Testing a 2-RDM bound against second-order perturbation theory: 8 electrons in 6 orbitals of the molecule N=CN[SiH3] with its C–N3 bond stretched to 2.50 Å

The molecule CH₆N₂Si (SMILES N=CN[SiH3], with its heavy atoms numbered from the left), with its C–N3 bond stretched from 1.35 to 2.50 Å. Bond lengths in Å: N1–C 1.26. We keep 8 electrons in 6 localized RHF/6-31G orbitals, and freeze the other 32. Filled in the mean field: 1 = σ(C–N3), 2 = sp(N1), 3 = π(N1–C), 4 = p(N3). Empty: 5 = π*(N1–C), 6 = σ*(C–N3).

H = Σ h_pq E_pq + ½ Σ (pq|rs)(E_pq E_rs − δ_qr E_ps), where E_pq = a_p†a_q + b_p†b_q, and a and b annihilate up and down electrons. Our bounds are for this finite model, defined by these rounded integrals, with h_pq = h_qp, (pq|rs) = (qp|rs) = (rs|pq) and all others zero. Repulsion integrals under 3 were replaced by their mean field. All energies are in millihartree.
h11 = −2579, h22 = −2969, h33 = −2773, h44 = −2463, h55 = −2491, h66 = −2558, h12 = −50, h16 = 25, h26 = 53, h34 = 8, h35 = −175, h45 = 4
(11|11) = 430, (11|22) = 217, (11|33) = 258, (11|44) = 419, (11|55) = 283, (11|66) = 425, (22|22) = 727, (22|33) = 480, (22|44) = 161, (22|55) = 468, (22|66) = 309, (33|33) = 503, (33|44) = 172, (33|55) = 504, (33|66) = 352, (44|44) = 611, (44|55) = 183, (44|66) = 371, (55|55) = 536, (55|66) = 389, (66|66) = 490
(12|12) = 7, (13|13) = 6, (14|14) = 19, (15|15) = 9, (16|16) = 153, (23|23) = 38, (25|25) = 37, (26|26) = 39, (35|35) = 160, (36|36) = 11, (46|46) = 15, (56|56) = 18
(11|12) = −7, (11|16) = −44, (11|26) = 38, (11|35) = −54, (11|45) = 8, (22|12) = 10, (22|16) = 61, (22|26) = −110, (22|34) = −7, (22|35) = 155, (22|45) = −12, (33|12) = 23, (33|16) = 97, (33|26) = −31, (33|34) = −3, (33|35) = 47, (33|45) = −13, (44|12) = −28, (44|16) = −152, (44|26) = 37, (44|35) = −23, (44|45) = 24, (55|12) = 25, (55|16) = 114, (55|26) = −21, (55|35) = 9, (55|45) = −13, (66|12) = 8, (66|16) = 26, (66|26) = 31, (66|35) = −61
(12|16) = 30, (12|35) = −8, (12|45) = −3, (13|15) = −7, (13|36) = 7, (13|56) = −9, (14|24) = −3, (14|46) = −15, (14|56) = −3, (15|23) = −4, (15|36) = −8, (15|56) = 12, (16|26) = −4, (16|35) = −35, (16|45) = −13, (23|25) = 35, (23|36) = −3, (23|56) = −10, (24|46) = 3, (25|36) = −7, (25|56) = −5, (26|35) = −53, (26|45) = 3, (34|35) = −6, (36|56) = −10

To see why a bound on the energy E of the lowest singlet is loose, we weaken the correlation. Let F = Σ ε_p n_p, where ε is the diagonal of the Fock matrix, and replace H by F + λ(H − F). Does the bound get the energy right to second order in λ, and which conditions make it do so? The variational 2-RDM (two-electron reduced density matrix) lower bound, or bootstrap, is a semidefinite program. Its unknowns are the one- and two-body moments (expectation values), and it minimizes ⟨H⟩ under conditions that the true state meets. The moments that it finds, the minimizer, need not be those of any state. They can be taken real, and averaged over spin rotations and the changes of orbitals' signs that leave H unchanged. We start with the sum rules ⟨N⟩ = 8, ⟨E_pq N⟩ = 8⟨E_pq⟩ and ⟨S²⟩ = 0, and with ⟨O†O⟩ ≥ 0 for every O that removes two electrons (the P condition), adds two (Q) or moves one (G). At each step we try further conditions, shortlist them by their results, and from that list keep the cheapest that gains at least three quarters as much as the best, as λ → 0 when we aim at weak coupling and otherwise at λ = 1.

For orbital 1, say, α1 = a1†a1, β1 = b1†b1, α1′ = 1 − α1, n1 = E11, m1 = 2 − n1, S1 is its spin, and z1 and s1 project on zero and single occupation. A configuration lists the number of electrons in each orbital. The upper bound comes from a trial state, here the lowest singlet eigenvector, at −12694.662. Its main configurations, with their weights rounded down, are 222200 88.7%, 022202 5.3%, 220220 3.7%, 211211 0.67%, 121211 0.34%, 020222 0.25%. Numbers are computed in floating point unless they are called proved. Proved bounds are rounded outwards. Unproved energies and gains can be off by 1 in their last digit, as we round them so that they add up. Working uses the printed numbers, an expectation value given without working uses the unrounded moments, and a 0 may be a small number rounded.

The ε_p = h_pp + Σ_i [2(pp|ii) − (pi|pi)], summed over filled i, are −393, −571, −494, −367, 179 and 138. The mean-field determinant has ⟨H⟩ = −12609.
Second-order perturbation theory lowers the energy by λ² times the sum over excitations of a squared matrix element divided by the rise in F. That is 153²/1062 ≈ 22.04 for 11→66, 160²/1346 ≈ 19.02 for 33→55, 4(7² − (−7)·(−53) + 53²)/1382 ≈ 7.20 for 23→56, 4(8² − (−8)·(−35) + 35²)/1204 ≈ 3.35 for 13→56, 39²/1418 ≈ 1.07 for 22→66, 37²/1500 ≈ 0.91 for 22→55, 4·13²/1077 ≈ 0.63 for 14→56, 15²/1010 ≈ 0.22 for 44→66 and 0.23 for the rest, which add up to 54.67.

At λ = 1, ½ and ¼, the lowest singlet's energy less the determinant's, divided by λ², is −85.662, −66.266 and −59.772. The gaps that P, Q and G leave, divided by λ², are 3.167, 1.464 and 1.192. Their limit as λ → 0 comes from another semidefinite program, for the first- and second-order changes in the moments, and is 1.138. It isn't zero, so P, Q and G get even the second-order energy wrong.

Step 1. We aim at weak coupling, and look at λ = ¼, with the lowest eigenvector there as the trial state. We show a few of the moments, rounded, in units of 10⁻⁵. We mostly pick ones that differ a lot from the trial state's, or that a test below depends on.
moment | meaning | trial state | minimizer
m2 | holes in sp(N1) | 53 | 56
z2 | sp(N1) empty | 9 | 16
m1m3 | holes in σ(C–N3) times holes in π(N1–C) | 18 | 47
m1n5 | holes in σ(C–N3) times electrons in π*(N1–C) | 23 | 67
n5n6 | electrons in π*(N1–C) times electrons in σ*(C–N3) | 57 | 106
E53² | a pair from π(N1–C) to π*(N1–C) | −6635 | −6783
E62² | a pair from sp(N1) to σ*(C–N3) | −1308 | −1935
Against the trial state, the minimizer changes the terms of H that move no electrons by +0.080. Among the others, it saves most on moving a pair from sp(N1) to σ*(C–N3) (−0.061), then a pair from π(N1–C) to π*(N1–C) (−0.059), then a pair from sp(N1) to π*(N1–C) (−0.031).
With K = n5 + n6 electrons excited, ⟨K(K − 1)⟩/⟨K⟩ would be 1 for double excitations alone. It is 1.00 in the trial state and 1.17 in the minimizer, whose excitations come in larger bunches.

To leading order, a double excitation's probability is the square of its amplitude, the moment that moves two electrons from given filled to given empty spin orbitals. So the sum of those squares, divided by half the number of excited electrons, should be at most 1 to that order. It is 0.996 in the trial state and 1.028 in the minimizer, which gets more amplitude than it pays for in excited electrons.

To find the numbered tests, we scan thousands of simple inequalities at the minimizer, and pick a few that it breaks, favouring short ones with a large estimated gain.

(1) The spin of σ*(C–N3) can couple to sp(N1) only while that holds one electron, and S2·S6 is −¾ in a singlet and ¼ in a triplet. So S2·S6 ≥ −¾ s2.
⟨¾ s2 + S2·S6⟩ = ¾(23) + (−20) = −2.75, which is impossible. The trial state gives 1.

Erdahl's T1 condition is ⟨O†O + OO†⟩ ≥ 0 for any sum O of products of three annihilators. The three-body terms cancel. T2 is like T1, but for products of a creator followed by two annihilators. T2′ extends T2 by letting each of its two squares add its own single annihilators, on any of the same orbitals, to O. Braces limit O to some orbitals. Three sets in braces give the orbitals for each of O's three factors. Doublet or quartet limits O to that spin. We can ask that a few orbitals have a positive reduced density matrix, with only the electron numbers and spins that the other orbitals can complete. Its higher moments are new unknowns, shared with any other condition on those orbitals.
A condition's cost is its number of Lagrange multipliers: one for an equation or inequality, and r(r + 1)/2 for each spin block with r rows, which makes 2034 for P, Q and G.
Several candidates are chosen in advance, with each factor on all the filled or all the empty orbitals. They include two blocks of T2′ that we already expect, together, to get the second order right. To search for good orbitals for another condition, we estimate the gains of many choices at the λ that we look at, solve with up to three of the most promising, and list the best at that λ. Other candidates may just take the orbitals of a numbered test. In all we solve with 15 conditions, and list 12.
condition | cost | gap/λ² at 1 | at ½ | at ¼ | as λ → 0
(1) for every choice of orbitals | 30 | 3.167 | 1.450 | 1.138 | 1.070
T1 on {1,2,3,4}{5,6}{5,6} | 146 | 2.933 | 1.319 | 1.107 | 1.103
density matrices of {1,2,6}, {2,3,5}, {2,3,6} and {3,5,6} | 364 | 2.531 | 0.815 | 0.432 | 0.281
T2′ on {1,2,3,4}†{5,6}{5,6} | 416 | 2.671 | 0.802 | 0.339 | 0.043
T2 on {5,6}†{1,2,3,4}{1,2,3,4} | 606 | 3.167 | 1.464 | 1.192 | 1.138
T2 on {5,6}†{1,2,3,4}{5,6} | 664 | 2.967 | 1.126 | 0.803 | 0.755
T1 on {1,2,3,5,6} | 875 | 1.983 | 0.779 | 0.622 | 0.667
T2′ on {5,6}†{1,2,3,4}{1,2,3,4} | 1068 | 2.896 | 0.836 | 0.379 | 0.134
quartet T2 on {1,2,3,5,6} | 1275 | 1.450 | 0.302 | 0.092 | 0.046
T2′ on {1,2,3,4}†{5,6}{5,6} plus T2′ on {5,6}†{1,2,3,4}{1,2,3,4} | 1484 | 2.671 | 0.790 | 0.336 | 0.000
T2′ on {1,2,3,5,6}†{3,5,6}{3,5,6} | 1660 | 1.721 | 0.530 | 0.331 | 0.270
doublet T1 | 2485 | 1.696 | 0.397 | 0.199 | 0.195
The cheapest that gets the second order right, to these digits, is T2′ on {1,2,3,4}†{5,6}{5,6} plus T2′ on {5,6}†{1,2,3,4}{1,2,3,4}. We keep the density matrices of {1,2,6}, {2,3,5}, {2,3,6} and {3,5,6}.

Step 2. We aim at weak coupling, and look at λ = ¼, with the lowest eigenvector there as the trial state. The unit is now 10⁻⁶.
moment | meaning | trial state | minimizer
z1 | σ(C–N3) empty | 1619 | 1640
m1m3 | holes in σ(C–N3) times holes in π(N1–C) | 181 | 455
m1n5 | holes in σ(C–N3) times electrons in π*(N1–C) | 233 | 517
S1·S5 | spin correlation of σ(C–N3) and π*(N1–C) | 34 | 31
E51E63 | electrons from σ(C–N3) to π*(N1–C) and from π(N1–C) to σ*(C–N3) | −6084 | −1163

The ratio of squared amplitudes to excited pairs is now 1.008.

(2) W = 5 S1·S6 − 3 S1·S5 vanishes unless σ(C–N3) has an unpaired electron. If only orbital 6 has one too, W ≥ −15/4, and if only 5 has, W ≥ −¾. If both have, W is ½ in the quartet and −4 or 3 in the doublets. So W ≥ −4 s1.
⟨4 s1 + 5 S1·S6 − 3 S1·S5⟩ = 4(195) + 5(−143) − 3(31) = −28, which is impossible. The trial state gives 40. Mixing in 28/68 ≈ 41% of the trial state would repair it, so alone it can close at most that much of the gap.

(3) This tests the amplitude for moving two electrons from σ(C–N3) and π*(N1–C) to π(N1–C) and σ*(C–N3) with the T2 operators u = b1†a1a6 and v = b3†a1a5, writing (u,v) for ⟨u†v + vu†⟩.
(u,u) = ⟨α1β1′α6 + α1′β1α6′⟩ = ⟨α1′ − α1′β1′ − α1′α6 + β1′α6⟩ = 1738 − 1640 − 1736 + 1641 = 3
(v,v) = ⟨α1β3′α5 + α1′β3α5′⟩ = ⟨α1′ − α1′β3′ − α1′α5 + β3′α5⟩ = 1738 − 124 − 119 + 1143 = 2638
(u,v) = ⟨−a6†b3†b1a5⟩ = −281
For O = 14u + v, (O,O) = 196(3) + 2638 + 28(−281) = −4642, which is impossible. The trial state gives 632.

We solve with 12 conditions, and list 9.
condition | cost | gap/λ² at 1 | at ½ | at ¼ | as λ → 0
(2) alone | 1 | 2.531 | 0.807 | 0.426 | 0.275
T2′ on {1,2,3,4}†{5,6}{5,6} | 416 | 2.211 | 0.492 | 0.176 | 0.011
density matrix of {1,3,5,6} | 507 | 1.395 | 0.297 | 0.095 | 0.039
T2 on {5,6}†{1,2,3,4}{5,6} | 664 | 2.301 | 0.704 | 0.375 | 0.249
quartet T2 on {1,2,3,5,6} | 1275 | 1.332 | 0.272 | 0.073 | 0.014
T2′ on {1,2,3,4}†{5,6}{5,6} plus T2′ on {5,6}†{1,2,3,4}{1,2,3,4} | 1484 | 2.211 | 0.492 | 0.175 | 0.000
T2 on {1,2,3,5,6}†{1,6}{1,2,5,6} | 2155 | 1.691 | 0.404 | 0.173 | 0.094
T2′ on {1,3,5,6}†{1,3,5}{1,5,6} | 2380 | 1.896 | 0.470 | 0.207 | 0.103
T2 on {1,2,3,4}†{1,2,3,4}{5,6} | 2608 | 1.808 | 0.377 | 0.106 | 0.021
The cheapest that gets the second order right, to these digits, is T2′ on {1,2,3,4}†{5,6}{5,6} plus T2′ on {5,6}†{1,2,3,4}{1,2,3,4}. We keep T2′ on {1,2,3,4}†{5,6}{5,6}.

Step 3. We aim at full strength, and look at λ = 1. The unit is now 10⁻⁴.
moment | meaning | trial state | minimizer
n5 | electrons in π*(N1–C) | 954 | 1018
z1 | σ(C–N3) empty | 561 | 579
S5·S6 | spin correlation of π*(N1–C) and σ*(C–N3) | −38 | −21
E61 | an electron from σ(C–N3) to σ*(C–N3) | 477 | 467
E31E65 | electrons from σ(C–N3) to π(N1–C) and from π*(N1–C) to σ*(C–N3) | 472 | 605
Against the trial state, the minimizer changes the terms of H that move no electrons by +5.52. Among the others, it saves most on moving an electron from σ(C–N3) to σ*(C–N3) (−1.47), then a pair from π(N1–C) to π*(N1–C) (−1.36), then two electrons from sp(N1) and π(N1–C) to π*(N1–C) and σ*(C–N3) (−0.98).

(4) This tests the amplitude for moving two electrons from σ(C–N3) and π*(N1–C) to π(N1–C) and σ*(C–N3) with the T2 operators u = b1†a1a6, v = b6†a2a6 and w = b3†a1a5.
(u,u) = ⟨α1β1′α6 + α1′β1α6′⟩ = ⟨α1′ − α1′β1′ − α1′α6 + β1′α6⟩ = 617 − 579 − 616 + 592 = 14
(v,v) = ⟨α2α6β6′ + α2′α6′β6⟩ = ⟨α6 − α2′α6 + α2′β6 − α6β6⟩ = 691 − 70 + 28 − 618 = 31
(w,w) = ⟨α1β3′α5 + α1′β3α5′⟩ = ⟨α1′ − α1′β3′ − α1′α5 + β3′α5⟩ = 617 − 49 − 49 + 436 = 955
(u,v) = ⟨−a1†b6†b1a2⟩ = 10
(u,w) = ⟨−a6†b3†b1a5⟩ = −152
(v,w) = 0
For O = 7u − 2v + w, (O,O) = 49(14) + 4(31) + 955 − 28(10) + 14(−152) − 4(0) = −643, which is impossible. The trial state gives 267.

We solve with 9 conditions, and list 6.
condition | cost | gap/λ² at 1 | at ½ | at ¼ | as λ → 0
(4) with any coefficients | 6 | 2.103 | 0.484 | 0.173 | 0.010
density matrix of {1,3,5,6} | 507 | 1.394 | 0.285 | 0.081 | 0.001
T1 on {1,2,3,4}{1,2,3,4}{5,6} | 606 | 2.127 | 0.474 | 0.164 | 0.010
T2 on {5,6}†{1,2,3,4}{5,6} | 664 | 2.146 | 0.487 | 0.176 | 0.011
all of T1 | 2695 | 1.446 | 0.299 | 0.083 | 0.002
T2′ on {1,3,5,6} | 2928 | 1.834 | 0.403 | 0.139 | 0.007
We keep the density matrix of {1,3,5,6}.

Step 4. We aim at full strength, and look at λ = 1.
moment | meaning | trial state | minimizer
m2 | holes in sp(N1) | 129 | 152
n5 | electrons in π*(N1–C) | 954 | 999
S4·S5 | spin correlation of p(N3) and π*(N1–C) | −15 | −25
E53² | a pair from π(N1–C) to π*(N1–C) | −3867 | −3918
E62E53 | electrons from sp(N1) to σ*(C–N3) and from π(N1–C) to π*(N1–C) | 1533 | 1643
Against the trial state, the minimizer changes the terms of H that move no electrons by +3.01. Among the others, it saves most on moving two electrons from sp(N1) and π(N1–C) to π*(N1–C) and σ*(C–N3) (−1.17), then a pair from π(N1–C) to π*(N1–C) (−0.81), then a pair from sp(N1) to σ*(C–N3) (−0.60).

We solve with 10 conditions, and list 6.
condition | cost | gap/λ² at 1 | at ½ | at ¼ | as λ → 0
T1 on {1,2,3,4}{1,2,3,4}{5,6} | 606 | 1.394 | 0.285 | 0.081 | 0.001
T2′ on {5,6}†{1,2,3,4}{1,2,3,4} | 1068 | 1.394 | 0.285 | 0.080 | 0.000
T2 on {1,2,3,4}†{1,2,3,4}{5,6} | 2608 | 1.317 | 0.271 | 0.072 | 0.000
T2′ on {1,2,3,6} | 2928 | 1.345 | 0.276 | 0.077 | 0.001
T2′ on {1,2,3,5,6}†{3,5,6}{1,2,3,5,6} | 7705 | 0.692 | 0.119 | 0.030 | 0.000
doublet T2 on {1,2,3,5,6} | 7875 | 0.752 | 0.182 | 0.052 | 0.000
The cheapest that gets the second order right, to these digits, is T2′ on {5,6}†{1,2,3,4}{1,2,3,4}. We keep T2′ on {1,2,3,5,6}†{3,5,6}{1,2,3,5,6}.

At λ = 1 the gap is now 0.692, and the error in the second-order energy has gone from 1.138 to 0.000. Leaving out each addition in turn would lose 0.020, 0.000, 0.067 and 0.702 at λ = 1. For comparison, P, Q and G would leave 1.696 with all of T1 at a cost of 2695, or 0.112 with all of T2′ at a cost of 30201.

For the conditions that we kept, the Lagrange multipliers write H as a constant plus terms with nonnegative expectation values (a sum-of-squares certificate, too long to print). Rounding them and the trial state, checking in exact arithmetic and rounding the result outwards proves −12695.355 ≤ E ≤ −12694.661.
Evaluating the certificate in the trial state shows where the remaining gap is, rounded so as to add up: 0.037 in P, 0.080 in Q, 0.332 in G, 0.008 in the density matrices of {1,2,6}, {2,3,5}, {2,3,6} and {3,5,6}, 0.064 in the density matrix of {1,3,5,6} and 0.171 in T2′ on {1,2,3,5,6}†{3,5,6}{1,2,3,5,6}. The other condition has under 0.001.